The size of the ground state of a Cornell potential with a Gaussian contact term for bottom–charm mesons, from energies alone

In the continuum in three dimensions, H = −0.4∇² + V(r), in GeV and GeV⁻¹, for a reduced mass of 1.25, with V(r) = −0.5/r + 0.18r − 0.6e^(−r²). Without its wavefunction, bound the ground state's kinetic energy ⟨T⟩, ⟨r²⟩, ⟨1/r⟩, the density at the origin, and the polarizability α, defined by the second-order shift −½αF² under a potential Fz. Each gap is relative to the middle of its interval.

Bounds are rounded outwards (lower ones down, upper ones up), and the least transition energy Δ is rounded down. Gaps and other percentages come from the printed numbers.

Validated node counts give −0.0225532 < E < −0.0225531 for the ground state, and put the lowest p level above 0.5487976. So every dipole transition costs at least Δ = 0.57135. The Thomas–Reiche–Kuhn sum Σ(Eₙ − E)|⟨n|z|0⟩|² = 0.4 then gives ⟨r²⟩ ≤ 1.2/Δ ≤ 2.1003 and ⟨T⟩ ≥ 3Δ/4 ≥ 0.42851 (Bertlmann–Martin).

For any f, the ground-state energy E(δ) of H + δf is concave in δ, with slope ⟨f⟩ at 0. So ⟨f⟩ lies between (E(δ) − E)/δ and (E − E(−δ))/δ, which need only lower bounds on E(±δ) and the upper bound on E. A numerical wavefunction was used to choose the size of δ, but any δ gives valid bounds.

For f = T, which changes the mass:
δ | E(δ) above | lower | E(−δ) above | upper | gap
0.1 | 0.02809 | 0.506 | −0.08030 | 0.578 | 13%
0.02 | −0.011909 | 0.532 | −0.033480 | 0.547 | 2.8%
0.004 | −0.0204022 | 0.5377 | −0.0247155 | 0.5406 | 0.54%

For f = r², H − δf is unbounded below, which gives no upper bound:
δ | E(δ) above | lower
0.05 | 0.06206 | 1.69
0.01 | −0.004086 | 1.846
0.002 | −0.0187750 | 1.889

For f = 1/r:
δ | E(δ) above | lower | E(−δ) above | upper | gap
0.05 | 0.033933 | 1.129 | −0.081102 | 1.171 | 3.7%
0.01 | −0.0110923 | 1.1460 | −0.0340966 | 1.1544 | 0.73%
0.002 | −0.0202544 | 1.1493 | −0.0248553 | 1.1511 | 0.16%

For f = V′ = 0.5/r² + 0.18 + 1.2r e^(−r²):
δ | E(δ) above | lower | E(−δ) above | upper | gap
0.02 | 0.01007 | 1.63 | −0.05759 | 1.76 | 7.7%
0.004 | −0.0158470 | 1.676 | −0.0293552 | 1.701 | 1.5%
0.0008 | −0.0212044 | 1.6858 | −0.0239058 | 1.6909 | 0.30%

From ⟨T⟩ ≤ 0.5406, Heisenberg's inequality gives ⟨r²⟩ ≥ 0.9/⟨T⟩ ≥ 1.6648, and its Coulomb version gives ⟨1/r⟩ ≤ √(⟨T⟩/0.4) ≤ 1.1626. The first is exact for a Gaussian and the second for an exponential. At the uncertified true values, ⟨T⟩ ≈ 0.53916, ⟨r²⟩ ≈ 1.9006 and ⟨1/r⟩ ≈ 1.1502, these two inequalities miss by 12% and 0.94%, while the sum rule misses ⟨r²⟩ by 11% and ⟨T⟩ by 21%.

Altogether 1.889 ≤ ⟨r²⟩ ≤ 2.1003. Since α = 2Σ|⟨n|z|0⟩|²/(Eₙ − E), Cauchy–Schwarz with the sum rule gives α ≥ ⟨r²⟩²/1.8 ≥ 1.98 (Kirkwood), and replacing each denominator by Δ gives α ≤ 2⟨r²⟩/(3Δ) ≤ 2.46. By Schwinger's identity, |ψ(0)|² = ⟨V′⟩/(1.6π) is between 0.3353 and 0.3364.

The same steps for other parameters, each with its own small δ:
- V = −0.5/r + 0.18r + 0.2e^(−r²) has Δ = 0.37922 and 0.2844 ≤ ⟨T⟩ ≤ 0.3237, so 2.780 ≤ ⟨r²⟩ ≤ 3.165, which miss the uncertified 3.0334 by 8.4% and 4.3%. Concavity gives ⟨r²⟩ ≥ 3.026, so 5.08 ≤ α ≤ 5.57.